Order of two Bloch levels at Γ in a simple cubic lattice with space group Pa3̄

A particle in the infinite continuum has H = −∇² + V, with

V = −1.5 C₁ − 0.6 C₂
C₁ = cos 2x + cos 2y + cos 2z
C₂ = cos(2x + y) − cos(2x − y) + cyclic

Lengths are in units of a/2π and energies of (2πħ/a)²/2m, for a cube of side a. Reciprocal vectors G = (h, j, l) have integer entries, and |G|² = h² + j² + l².

At Bloch vector k = (0, 0, 0), sector A is even under (x, y, z) → (−x + π, y + π, z) and (x + π, y, −z + π), and odd under (−x + π, −y, z + π). Sector B is even under (−x + π, y + π, z), and odd under (x, −y + π, z + π) and (x + π, y, −z + π). Bound their lowest levels, E_A and E_B, and Δ = E_B − E_A. “+ cyclic” adds the two images, under x → y → z → x, of all the terms before it in its sum.

Bounds are rounded outwards (lower ones down, upper ones up), and each term in a sum's upper bound is rounded up. Percentages and bounds on Δ come from the printed numbers.

Term by term V ≥ −(1.5×3 + 0.6×6) = −8.1, and subdividing the cell proves V ≥ v = −4.51.

Sector A has symmetrized waves of kinetic energy 1, 2, 3, …, of which nine are needed.

function | kinetic energy t | mean square
f₁ = sin z | 1 | 1/2
f₂ = sin x cos z | 2 | 1/4
f₃ = sin 2y | 4 | 1/2
f₄ = cos 2x sin z | 5 | 1/4
f₅ = cos 2y sin z | 5 | 1/4
f₆ = sin 2x sin y sin z | 6 | 1/8
f₇ = sin 2y cos 2z | 8 | 1/4
f₈ = sin 3z | 9 | 1/2
f₉ = sin x cos 3z | 10 | 1/4

C₁f₁ = −(1/2) f₁ + f₄ + f₅ + (1/2) f₈
C₂f₁ = −f₂ − f₃ − 2 f₆ + f₇ + f₉
Vf₁ = 0.75 f₁ + 0.6 f₂ + 0.6 f₃ − 1.5 f₄ − 1.5 f₅ + 1.2 f₆ − 0.6 f₇ − 0.75 f₈ − 0.6 f₉

So f₁ has energy θ = 1 + 0.75 = 1.75, and squared couplings (after normalization) w₂ = 0.6²/2 = 0.18, w₃ = 0.6² = 0.36, w₄ = 1.5²/2 = 1.125, w₅ = 1.5²/2 = 1.125, w₆ = 1.2²/4 = 0.36, w₇ = 0.6²/2 = 0.18, w₈ = 0.75² = 0.5625 and w₉ = 0.6²/2 = 0.18. Orthogonal to f₁, H ≥ t + v ≥ 2 − 4.51 = −2.51. By the Schur complement, any E below −2.51 with Σ w/(t + v − E) ≤ θ − E is a lower bound. At E = −2.57 the sum is 0.18/0.06 + 0.36/2.06 + 2.25/3.06 + 0.36/4.06 + 0.18/6.06 + 0.5625/7.06 + 0.18/8.06 ≤ 3.000 + 0.175 + 0.736 + 0.089 + 0.030 + 0.080 + 0.023 = 4.133, and θ − E = 4.32, so E_A ≥ −2.57. Temple's inequality gives nothing from f₁, since −2.51, the bound on the sector's second level, doesn't exceed θ. V averages 0.75 in f₄, so f₁ + u f₄ has energy (1.75 − 1.5 u + 2.875 u²)/(1 + 0.5 u²), and u = 0.35 gives E_A ≤ 1.49.

Sector B starts at t = 1, 2, 2, …, of which eight are needed.

function | t | mean square
g₁ = cos z | 1 | 1/2
g₂ = sin x sin z | 2 | 1/4
g₃ = cos 2x cos z | 5 | 1/4
g₄ = cos 2y cos z | 5 | 1/4
g₅ = sin 2x sin y cos z | 6 | 1/8
g₆ = sin 2y sin 2z | 8 | 1/4
g₇ = cos 3z | 9 | 1/2
g₈ = sin x sin 3z | 10 | 1/4

C₁g₁ = (1/2) g₁ + g₃ + g₄ + (1/2) g₇
C₂g₁ = −g₂ − 2 g₅ − g₆ − g₈
Vg₁ = −0.75 g₁ + 0.6 g₂ − 1.5 g₃ − 1.5 g₄ + 1.2 g₅ + 0.6 g₆ − 0.75 g₇ + 0.6 g₈

Here θ = 1 − 0.75 = 0.25, and w₂ = 0.6²/2 = 0.18, w₃ = 1.5²/2 = 1.125, w₄ = 1.5²/2 = 1.125, w₅ = 1.2²/4 = 0.36, w₆ = 0.6²/2 = 0.18, w₇ = 0.75² = 0.5625 and w₈ = 0.6²/2 = 0.18. E must stay below 2 − 4.51 = −2.51. At E = −2.61 the sum is 0.18/0.1 + 2.25/3.1 + 0.36/4.1 + 0.18/6.1 + 0.5625/7.1 + 0.18/8.1 ≤ 1.800 + 0.726 + 0.088 + 0.030 + 0.080 + 0.023 = 2.747, and θ − E = 2.86, so E_B ≥ −2.61. Temple fails, as −2.51 ≤ θ. V averages −0.75 in g₃, so g₁ + u g₃ has energy (0.25 − 1.5 u + 2.125 u²)/(1 + 0.5 u²), and u = 0.35 gives E_B ≤ −0.01.

So far −4.1 ≤ Δ ≤ 2.56, which leaves the order open. Now let P project on a sector's n functions of least kinetic energy, listed above or not. Ritz's upper bound ignores the rest. Schur's lower bound keeps the couplings to them, but lowers V to −4.51 among them. Aronszajn's lowers W = V + 4.51 ≥ 0 to WP(PWP)⁻¹PW, and also bounds the second level, which Temple's inequality needs.

sector | n | Ritz (upper) | Schur | Aronszajn | Temple | (upper − best lower)/splitting | time
A | 1 | 1.75 | −2.57 | −2.52 | no bound | 353% | 5 ms
A | 3 | 1.36 | −0.96 | −0.69 | no bound | 169% | 4 ms
A | 7 | 1.01 | 0.23 | 0.37 | no bound | 53% | 5 ms
A | 16 | 0.809 | 0.730 | 0.737 | 0.006 | 5.9% | 6 ms
A | 38 | 0.7656 | 0.7623 | 0.7624 | 0.6978 | 0.26% | 10 ms
A | 86 | 0.763174 | 0.763131 | 0.763132 | 0.761610 | 0.0035% | 24 ms
A | 193 | 0.76313768 | 0.76313758 | 0.76313758 | 0.76313183 | 8.3×10⁻⁶% | 91 ms
B | 1 | 0.25 | −2.61 | −2.53 | no bound | 230% | 4 ms
B | 3 | 0.20 | −1.68 | −1.55 | no bound | 145% | 4 ms
B | 7 | −0.28 | −0.63 | −0.59 | −35.26 | 26% | 5 ms
B | 19 | −0.426 | −0.457 | −0.454 | −1.101 | 2.3% | 7 ms
B | 43 | −0.4454 | −0.4474 | −0.4473 | −0.5173 | 0.16% | 11 ms
B | 100 | −0.446948 | −0.446964 | −0.446964 | −0.447987 | 0.0013% | 30 ms

Hence −1.21010168 ≤ Δ ≤ −1.21008558, and B is lower. Among all the levels at this k (uncertified), E_A is shared by bands 9 to 11 and E_B is shared by bands 2 to 4.

First-order perturbation theory gives Δ = −1.5. Second order gives 1.75 − 0.18/1 − 0.36/3 − 2.25/4 − 0.36/5 − 0.18/7 − 0.5625/8 − 0.18/9 ≈ 0.699 for A, which is provably too low, by about 5.3% of |Δ|. For B it gives 0.25 − 0.18/1 − 2.25/4 − 0.36/5 − 0.18/7 − 0.5625/8 − 0.18/9 ≈ −0.681, which is provably too low, by about 19% of |Δ|.

Against E_B ≈ −0.447, at n = 7 the Ritz value, −0.280, is 0.167 too high and the Schur bound, −0.625, is 0.178 too low. The omitted part of the state has mean kinetic energy 8.4 and mean potential −0.6 (uncertified), where the bound assumes −4.51. Giving every omitted function the least of their kinetic energies, 6, makes the Schur bound −0.906, which multiplies its error by 2.6. Using the floor −8.1 instead makes the Schur bound −2.526, which multiplies its error by 12.